A quantum dot of 18 unit cubes in three layers

Layer 1:
· A · ·
B C · ·
D E · ·

Layer 2:
· F · ·
G H I ·
J K L M

Layer 3:
· · · ·
N O · ·
P Q R ·

Layers are stacked along z, with x to the right and y up the page. Bound the lowest eigenvalue λ of the continuum −∇² in the union of A to R, with ψ = 0 on its surface. How is the kinetic energy shared between the directions?

Bounds, including the ranges in percent, are rounded outwards (lower ones down, upper ones up). Gaps and those ranges come from the printed bounds.

Enlarging the dot lowers λ, so the enclosing 4×3×3 box gives λ ≥ π²(1/16 + 1/9 + 1/9) ≥ 2.810. The ball of the same volume 18, with a radius just under 1.6258, lies lower too (Faber–Krahn), so λ ≥ π²/1.6258² ≥ 3.733. Along a wall-to-wall chord of length ℓ, the kinetic energy is at least π²/ℓ² per unit probability. Summed over the axis-parallel chords through a point, 1/ℓ² is 1/16 + 1/9 + 1/9 = 41/144 in K; 1/9 + 1/9 + 1/9 = 1/3 in H; 1/16 + 1/9 + 1/4 = 61/144 in J; 1/9 + 1/9 + 1/4 = 17/36 in C, E, G, P and Q; 1/16 + 1/4 + 1/4 = 9/16 in L; 1/9 + 1/4 + 1/4 = 11/18 in B, D, N and O; and no less in A, F, I, M and R. So λ ≥ 41π²/144 ≥ 2.810.

A plane section, which costs at least its own lowest level (certified separately), can replace two of the chords. Each cube then pays for its section and for the chord normal to it.

normal | sections and their lower bounds | a cheapest cube | λ ≥
x | ACEFHKOQ 2.72; BDGJNP 3.56; ILR 9.58; M 19.73 | K: 2.72 + π²/16 | 3.33
y | DEJKLMPQR 2.69; BCGHINO 3.26; AF 12.33 | E: 2.69 + π²/9 | 3.78
z | FGHIJKLM 3.21; ABCDE, NOPQR 4.69 | G: 3.21 + π²/9 | 4.30

The inscribed 2×2×3 box BCDEGHJKNOPQ gives λ ≤ 11π²/18 ≤ 6.032. A better trial state mixes the normalized ground states of four boxes, each extended by zero: u₁ on BCDEGHJKNOPQ (2×2×3, level 6.032), u₂ on ACEFHK (1×3×2, level 13.44), u₃ on GHIJKL (3×2×1, level 13.44) and u₄ on JKLPQR (3×1×2, level 13.44). Where they overlap, (∫uᵢuⱼ, ∫∇uᵢ·∇uⱼ) is (0.394, 1.84) for u₁u₂ and u₁u₄; (0.580, 2.71) for u₁u₃; (0.348, 1.63) for u₂u₃; (0.0816, −0.0223) for u₂u₄; (0.360, 2.18) for u₃u₄. These are rounded to the safe side, and ψ = 20u₁ + u₂ + 2u₃ + u₄ has ∫ψ² ≥ 486.9152 and ∫|∇ψ|² ≤ 2872.6354, so λ ≤ 5.900.

Hersch's method gives each shared face its own number p, and adds p∫ψ² over that face to the energy on one side and −p∫ψ² on the other, which changes nothing in total. Each cube then separates into intervals with these Robin coefficients at their ends (∞ at walls), and λ is at least the lowest cube's level. The table gives each interval's two coefficients and its ground state, with rounded constants and coordinates measured within the cube, and adds up the exact levels, each rounded down.

cube | x ends: ground state | y | z | level ≥
A | (∞, ∞): sin(πx) | (−2.2, ∞): sinh(2.14(1−y)) | (∞, −1): z | 9.86 − 4.58 = 5.28
B | (∞, −0.6): sin(1.05x) | (0.2, ∞): sin(1.69(1−y)) | (∞, −0.5): sin(1.17z) | 1.10 + 2.85 + 1.35 = 5.30
C | (0.6, ∞): sin(1.88(1−x)) | (0.1, 2.2): sin(1.17(1−y) + 0.49) | (∞, −0.9): sin(0.542z) | 3.53 + 1.36 + 0.29 = 5.18
D | (∞, −0.2): sin(1.43x) | (∞, −0.2): sin(1.43y) | (∞, −0.6): sin(1.05z) | 2.05 + 2.05 + 1.10 = 5.20
E | (0.2, ∞): sin(1.69(1−x)) | (∞, −0.1): sin(1.50y) | (∞, −1): z | 2.85 + 2.26 = 5.11
F | (∞, ∞): sin(πx) | (−2.9, ∞): sinh(2.88(1−y)) | (1, ∞): sin(2.03(1−z)) | 9.86 − 8.31 + 4.11 = 5.66
G | (∞, −0.5): sin(1.17x) | (0.1, ∞): sin(1.63(1−y)) | (0.5, 0.7): cos(1.04z − 0.45) | 1.35 + 2.66 + 1.08 = 5.09
H | (0.5, 2.5): sin(1.40(1−x) + 0.51) | (0.1, 2.9): sin(1.25(1−y) + 0.41) | (0.9, 1): cos(1.28z − 0.61) | 1.96 + 1.55 + 1.63 = 5.14
I | (−2.5, ∞): sinh(2.46(1−x)) | (−0.4, ∞): sin(1.26(1−y)) | (∞, ∞): sin(πz) | −6.08 + 1.59 + 9.86 = 5.37
J | (∞, −0.3): sin(1.35x) | (∞, −0.1): sin(1.50y) | (0.6, 0.6): cos(1.04z − 0.52) | 1.82 + 2.26 + 1.08 = 5.16
K | (0.3, 1.7): cos(1.20x − 0.24) | (∞, −0.1): sin(1.50y) | (1, 0.7): cos(1.21z − 0.69) | 1.44 + 2.26 + 1.47 = 5.17
L | (−1.7, 3.8): sinh(1.65(1−x) + 0.47) | (∞, 0.4): sin(1.79y) | (∞, 1.5): sin(2.17z) | −2.73 + 3.20 + 4.72 = 5.19
M | (−3.8, ∞): sinh(3.80(1−x)) | (∞, ∞): sin(πy) | (∞, ∞): sin(πz) | −14.42 + 9.86 + 9.86 = 5.30
N | (∞, −0.4): sin(1.26x) | (0.1, ∞): sin(1.63(1−y)) | (−0.7, ∞): sin(0.921(1−z)) | 1.59 + 2.66 + 0.84 = 5.09
O | (0.4, ∞): sin(1.79(1−x)) | (−0.2, ∞): sin(1.43(1−y)) | (−1, ∞): (1−z) | 3.20 + 2.05 = 5.25
P | (∞, −0.3): sin(1.35x) | (∞, −0.1): sin(1.50y) | (−0.6, ∞): sin(1.05(1−z)) | 1.82 + 2.26 + 1.10 = 5.18
Q | (0.3, 1.8): cos(1.22x − 0.24) | (∞, 0.2): sin(1.69y) | (−0.7, ∞): sin(0.921(1−z)) | 1.48 + 2.85 + 0.84 = 5.17
R | (−1.8, ∞): sinh(1.68(1−x)) | (∞, ∞): sin(πy) | (−1.5, ∞): sinh(1.29(1−z)) | −2.82 + 9.86 − 1.66 = 5.38

Hence λ ≥ 5.09, set by G and N, which beats the planes' 4.30. Subdividing tightens this. Each row below uses the optimal p on its grid for the lower bound, and Rayleigh–Ritz with piecewise triquadratic functions for the upper one. Graded parts grow as 1:3:5 from both ends.

parts per side | numbers p | functions | lower | upper | gap/upper | time
1 | 29 | 63 | 5.18 | 5.56 | 6.8% | 10 ms
2 equal | 332 | 791 | 5.27 | 5.49 | 4.0% | 70 ms
4 equal | 3056 | 7695 | 5.36 | 5.47 | 2.0% | 1.2 s
4 graded | 3056 | 7695 | 5.391 | 5.461 | 1.3% | 1.2 s
6 graded | 10764 | 27623 | 5.420 | 5.457 | 0.68% | 14 s

Let T be the ground state's kinetic energy along one axis. Multiplying that term by t is the same as dividing lengths along the axis by √t, and the new level is at most 5.457 + (t − 1)T.

axis | t | lower | upper | hence
x | 0.64 | 4.671 | 4.728 | T ≤ 2.19
x | 1.44 | 6.190 | 6.280 | T ≥ 1.66
y | 0.64 | 4.582 | 4.641 | T ≤ 2.44
y | 1.44 | 6.330 | 6.417 | T ≥ 1.98
z | 0.64 | 4.898 | 4.972 | T ≤ 1.56
z | 1.44 | 5.942 | 6.009 | T ≥ 1.10

With 5.420 ≤ λ ≤ 5.457, T is 30% to 41% of λ along x (the best trial state has 35.6%), 36% to 46% of λ along y (the best trial state has 40.8%) and 20% to 29% of λ along z (the best trial state has 23.6%).